Counting the levels of the Hellmann pseudopotential

In the continuum in three dimensions, H = −½∇² + V(r) in atomic units, with V(r) = −1/r + 5e^(−r)/r. For E = −0.006, −0.01 and −0.024, limit the number N(ℓ) of levels below E with angular momentum ℓ, and the total Σ(2ℓ + 1)N(ℓ).

Limits and their constants are rounded outwards to the digits shown (lower ones down, upper ones up), before being turned into whole counts. The tables' limits and the percentages come from the printed numbers.

In t = ln r, N(ℓ) counts the levels of −d²/dt² − q below −λ², where λ = ℓ + ½ and q = r²(E − V)/0.5. At E = −0.006, q = r(2 − 0.012r − 10e^(−r)), which peaks at r ≈ 83 and vanishes at 1.62 and 167. As q ≤ 83.34 ≤ 9.5², only ℓ ≤ 8 can count (Hardy). Each nodal interval needs its own share of ∫q₊^p dt, where q₊ = max(q, 0) (Bargmann for p = 1, otherwise Glaser–Martin–Grosse–Thirring):
∫q₊ dt ≈ 161.463, times 1/2, gives N ≤ 80.74/λ
∫q₊² dt ≈ 9237.9, times 3/16, gives N ≤ 1733/λ³
∫q₊⁴ dt ≈ 4.4090×10⁷, times 945/8192, gives N ≤ 5087000/λ⁷
Solvable wells in t, with y ∝ r^b, give both limits. Morse's c + A(2y − y²) has ⌈(√A − √(λ² − c))/|b| − ½⌉ levels. A negative count means none. Interval arithmetic proves:
(a) Aimed at ℓ = 0, y = r/83 allows q ≥ −3.78 + 87(2y − y²), so N ≥ ⌈8.827 − √(λ² + 3.78)⌉.
(b) Aimed at ℓ = 6, y = r/83 allows q ≤ 2.4 + 81(2y − y²), so N ≤ ⌈8.500 − √(λ² − 2.4)⌉ for λ² > 2.4.
(c) Aimed at ℓ = 0, y = r/90 allows q ≤ 91(2y − y²), so N ≤ ⌈9.040 − λ⌉.
The table has the three integral limits that depend on λ, which are to be rounded down, and the lettered ones, which are to be rounded up. Then come the range that all the limits prove, and the true N from a validated node count.
ℓ | p=1 | p=2 | p=4 | (a) | (b) | (c) | proved | N
0 | 161.5 | 13900 | 652000000 | 6.81 | none | 8.54 | 7–9 | 8
1 | 53.9 | 514 | 298000 | 6.37 | none | 7.54 | 7–8 | 7
2 | 32.3 | 111 | 8340 | 5.65 | 6.54 | 6.54 | 6–7 | 7
3 | 23.1 | 40.5 | 791 | 4.82 | 5.37 | 5.54 | 5–6 | 6
4 | 17.95 | 19.1 | 137 | 3.92 | 4.28 | 4.54 | 4–5 | 5
5 | 14.7 | 10.5 | 33.5 | 2.99 | 3.23 | 3.54 | 3–4 | 4
6 | 12.5 | 6.32 | 10.4 | 2.04 | 2.19 | 2.54 | 3 | 3
7 | 10.8 | 4.11 | 3.82 | 1.07 | 1.17 | 1.54 | 2 | 2
8 | 9.50 | 2.83 | 1.59 | 0.10 | 0.15 | 0.54 | 1 | 1
The total, 281, is bracketed by 7 + 21 + 30 + 35 + 36 + 33 + 39 + 30 + 17 = 248 and 9 + 24 + 35 + 42 + 45 + 44 + 39 + 30 + 17 = 285. For ℓ ≤ 8, Bargmann alone allows 1407, and all the integrals 1044. Numerically, as λ rises from ½, N drops at λ ≈ 1.18, 2.57, 3.62, 4.63, 5.63, 6.63, 7.63 and 8.63. These have Σλ ≈ 40.52 and Σλ³ ≈ 1722, which are 50% and 99% of their Lieb–Thirring limits, 80.74 and 1733.

At E = −0.01, q = r(2 − 0.02r − 10e^(−r)), which peaks at r ≈ 50 and vanishes at 1.63 and 100. As q ≤ 50 ≤ 7.5², only ℓ ≤ 6 can count. The integrals are about 94.807, 3312.2 and 5713100, so N ≤ 47.41/λ, 621.1/λ³ and 659100/λ⁷.
(a) Aimed at ℓ = 0, y = r/50 allows q ≥ −3.8 + 53(2y − y²), so N ≥ ⌈6.780 − √(λ² + 3.8)⌉.
(b) Aimed at ℓ = 0, y = r/50 allows q ≤ 50(2y − y²), so N ≤ ⌈6.572 − λ⌉.
ℓ | p=1 | p=2 | p=4 | (a) | (b) | proved | N
0 | 94.9 | 4970 | 84400000 | 4.76 | 6.08 | 5–7 | 6
1 | 31.7 | 185 | 38600 | 4.32 | 5.08 | 5–6 | 5
2 | 18.97 | 39.8 | 1080 | 3.60 | 4.08 | 4–5 | 5
3 | 13.6 | 14.5 | 103 | 2.77 | 3.08 | 3–4 | 4
4 | 10.6 | 6.82 | 17.7 | 1.87 | 2.08 | 2–3 | 3
5 | 8.62 | 3.74 | 4.33 | 0.94 | 1.08 | 1–2 | 2
6 | 7.30 | 2.27 | 1.35 | −0.01 | 0.08 | 0–1 | 1
The total, 136, is bracketed by 5 + 15 + 20 + 21 + 18 + 11 = 90 and 7 + 18 + 25 + 28 + 27 + 22 + 13 = 140.

At E = −0.024, q = 2r(1 − 0.024r − 5e^(−r)), which peaks at r ≈ 21 and vanishes at 1.65 and 41.7. As q ≤ 20.84 ≤ 5.5², only ℓ ≤ 4 can count. The integrals are about 36.512, 558.63 and 171260, so N ≤ 18.26/λ, 104.8/λ³ and 19760/λ⁷.
(a) Aimed at ℓ = 0, y = r/21 allows q ≥ −4.18 + 25(2y − y²), so N ≥ ⌈4.500 − √(λ² + 4.18)⌉.
(b) Aimed at ℓ = 0, y = r/21 allows q ≤ 21(2y − y²), so N ≤ ⌈4.083 − λ⌉.
ℓ | p=1 | p=2 | p=4 | (a) | (b) | proved | N
0 | 36.6 | 839 | 2530000 | 2.39 | 3.59 | 3–4 | 3
1 | 12.2 | 31.1 | 1160 | 1.96 | 2.59 | 2–3 | 3
2 | 7.31 | 6.71 | 32.4 | 1.27 | 1.59 | 2 | 2
3 | 5.22 | 2.45 | 3.08 | 0.44 | 0.59 | 1 | 1
4 | 4.06 | 1.16 | 0.53 | −0.45 | −0.41 | 0 | 0
The total, 29, is bracketed by 3 + 6 + 10 + 7 = 26 and 4 + 9 + 10 + 7 = 30.